Heat-bath dynamics of the Blume–Emery–Griffiths chain

Each site of an infinite chain has a spin +, 0 or −. A configuration's weight has a factor 3 for each bond ++ or −−, 1/2 for each bond +− or −+, 4 for each spin 0 and 2 for each spin +. At rate 1 each site is redrawn given all the others. Bound the generator's gap Δ in equilibrium.

All bounds are rounded outwards (lower ones down, upper ones up). The percentage width comes from the printed bounds, as does the percentage after “at least”, which is rounded down.

Minus the generator is H = Σhᵢ, with projectors hᵢ = 1 − (conditional average over site i). In each context, with a dot for that site, the odds of +:0:− are
72:16:1 in +·+
12:8:1 in +·0 0·+
6:8:3 in +·− −·+
2:4:1 in 0·0
1:4:3 in 0·− −·0
1:8:18 in −·−

Path coupling gives Δ ≥ κ if a one-site difference between two copies always heals faster, by κ, than it spreads. The difference heals at rate 1, and spreads at the total variation by which it shifts a neighbour's law. When the site beyond is +, 0, −, that is:
difference | either side | worst total
+/0 | 148/623, 2/7, 31/136 | 4/7
+/− | 690/1513, 25/56, 25/51 | 50/51
0/− | 26/119, 13/56, 7/24 | 7/12
So κ = 1 − 50/51 = 1/51.

H² is H plus anticommutators, and only nearby ones can be negative. They obey {hᵢ,hⱼ} ≥ −c(hᵢ + hⱼ), with c the largest canonical correlation below 1 between the two sites, given the rest. The leading cases, one for each nonzero value:
context | joint weights | c²
+··+ | [[432,96,6], [96,64,8], [6,8,3]] | 0.0827
+··0 | [[72,48,6], [16,32,8], [1,4,3]] | 0.114
+··− | [[72,96,36], [16,64,48], [1,8,18]] | 0.130
0··0 | [[12,8,1], [8,16,4], [1,4,3]] | 153664x² − 25529x + 400 = 0, x = 0.149
0··− | [[12,16,6], [8,32,24], [1,8,18]] | 0.157
−··− | [[6,8,3], [8,32,24], [3,24,54]] | 10404x² − 1789x + 25 = 0, x = 0.157
So c ≤ 0.397: H² ≥ (1 − 2c)H gives Δ ≥ 0.206.

The transfer matrix on +, 0, − is [[12,8,1], [4,8,2], [2,8,6]]/2. From 2x³ − 26x² + 83x − 60 = 0 its top eigenvalue is 8.562, with left vector (1, 1.134, 0.2938) and right (1, 0.5672, 0.5876). Unrounded, these give P(++) = 0.386, P(+0) = 0.146, P(+−) = 0.019, P(0+) = 0.146, P(00) = 0.165, P(0−) = 0.043, P(−+) = 0.019, P(−0) = 0.043, P(−−) = 0.033.

Upper bounds. A test function Σₓe^(ikx)uₓ gives Δ ≤ f/S, its Dirichlet form over its variance, per site. Below, [w] is 1 where the string w occurs and 0 elsewhere. For u = spin at k = 0, f sums probability × rate × |change|² over one direction of each move that contributes: +(0→+)+ 0.0601 × 72/89 × 1; +(0→+)0 0.0682 × 4/7 × 1; +(0→+)− 0.0177 × 6/17 × 1; +(−→+)+ 0.00376 × 72/89 × 4; +(−→+)0 0.00852 × 4/7 × 4; +(−→+)− 0.00662 × 6/17 × 4; +(−→0)+ 0.00376 × 16/89 × 1; +(−→0)0 0.00852 × 8/21 × 1; +(−→0)− 0.00662 × 8/17 × 1; 0(0→+)+ 0.0682 × 4/7 × 1; 0(0→+)0 0.0773 × 2/7 × 1; 0(0→+)− 0.0200 × 1/8 × 1; 0(−→+)+ 0.00852 × 4/7 × 4; 0(−→+)0 0.0193 × 2/7 × 4; 0(−→+)− 0.0150 × 1/8 × 4; 0(−→0)+ 0.00852 × 8/21 × 1; 0(−→0)0 0.0193 × 4/7 × 1; 0(−→0)− 0.0150 × 1/2 × 1; −(0→+)+ 0.0177 × 6/17 × 1; −(0→+)0 0.0200 × 1/8 × 1; −(0→+)− 0.00519 × 1/27 × 1; −(−→+)+ 0.00662 × 6/17 × 4; −(−→+)0 0.0150 × 1/8 × 4; −(−→+)− 0.0117 × 1/27 × 4; −(−→0)+ 0.00662 × 8/17 × 1; −(−→0)0 0.0150 × 1/2 × 1; −(−→0)− 0.0117 × 8/27 × 1. S is the Fourier sum of the covariances at all distances, and both come from unrounded values. The best few distinct bounds from each length of string, with k the best multiple of π/2 or π/3 for each u:
u | mean | covariance at distance 0, 1, … | k | S | f | Δ ≤
spin | 0.456 | 0.438, 0.174, 0.0691 | 0 | 1.016 | 0.3178 | 0.313
[+] | 0.551 | 0.247, 0.0826, 0.0310 | 0 | 0.5149 | 0.1934 | 0.376
[−] | 0.0951 | 0.0860, 0.0243, 0.00847 | 0 | 0.162 | 0.0701 | 0.433
[+] − [0] | 0.196 | 0.866, 0.221, 0.0731 | 0 | 1.545 | 0.7351 | 0.476
[++] | 0.386 | 0.237, 0.121, 0.0406 | 0 | 0.611 | 0.311 | 0.510
[−−] | 0.0333 | 0.0322, 0.0106, 0.00298 | 0 | 0.06267 | 0.04524 | 0.722
[+++] | 0.270 | 0.197, 0.116, 0.0597 | 0 | 0.614 | 0.393 | 0.641
[−−−] | 0.0117 | 0.0115, 0.00395, 0.00130 | 0 | 0.02318 | 0.02342 | 1.02
Optimizing u on 2, 3, 4, 5 sites (6, 18, 54, 162 parameters, 0.1 s) gives Δ ≤ 0.3107, 0.3092, 0.3088, 0.3087 at k = 0.

Lower bounds. Let εₘ be the least nonzero level of m consecutive terms with the worst fixed boundary. Terms more than 1 apart commute, so their products are ≥ 0, and ‖h‖ ≤ 1. Squaring the block and adding its translates, as Knabe did, then gives Δ ≥ (mεₘ − 1)/(m − 1). Gosset and Mozgunov's weights j(m + 1 − j) on the terms give (35/32)(ε₅ − 1/7) at m = 5. A semidefinite program also finds a γ for which H² − γH splits into positive m-term pieces and positive distant products, so Δ ≥ γ.
m | largest matrix | εₘ ≥ | that boundary | Knabe | Gosset–Mozgunov | unknowns in the program | γ | seconds
2 | 9 | 0.6035 | 0…− | 0.207 | 0.207 | 27 | 0.259 | 0.04
3 | 27 | 0.4480 | −…− | 0.172 | 0.205 | 324 | 0.291 | 0.1
4 | 81 | 0.3820 | −…− | 0.176 | 13/60 | 3159 | 0.3043 | 6
5 | 243 | 0.3517 | −…− | 0.189 | 0.228 | – | not run | 0.2

So 0.3043 ≤ Δ ≤ 0.3087, a width of 1.4% of the upper bound. The level ε₅ exceeds Δ by at least 13%.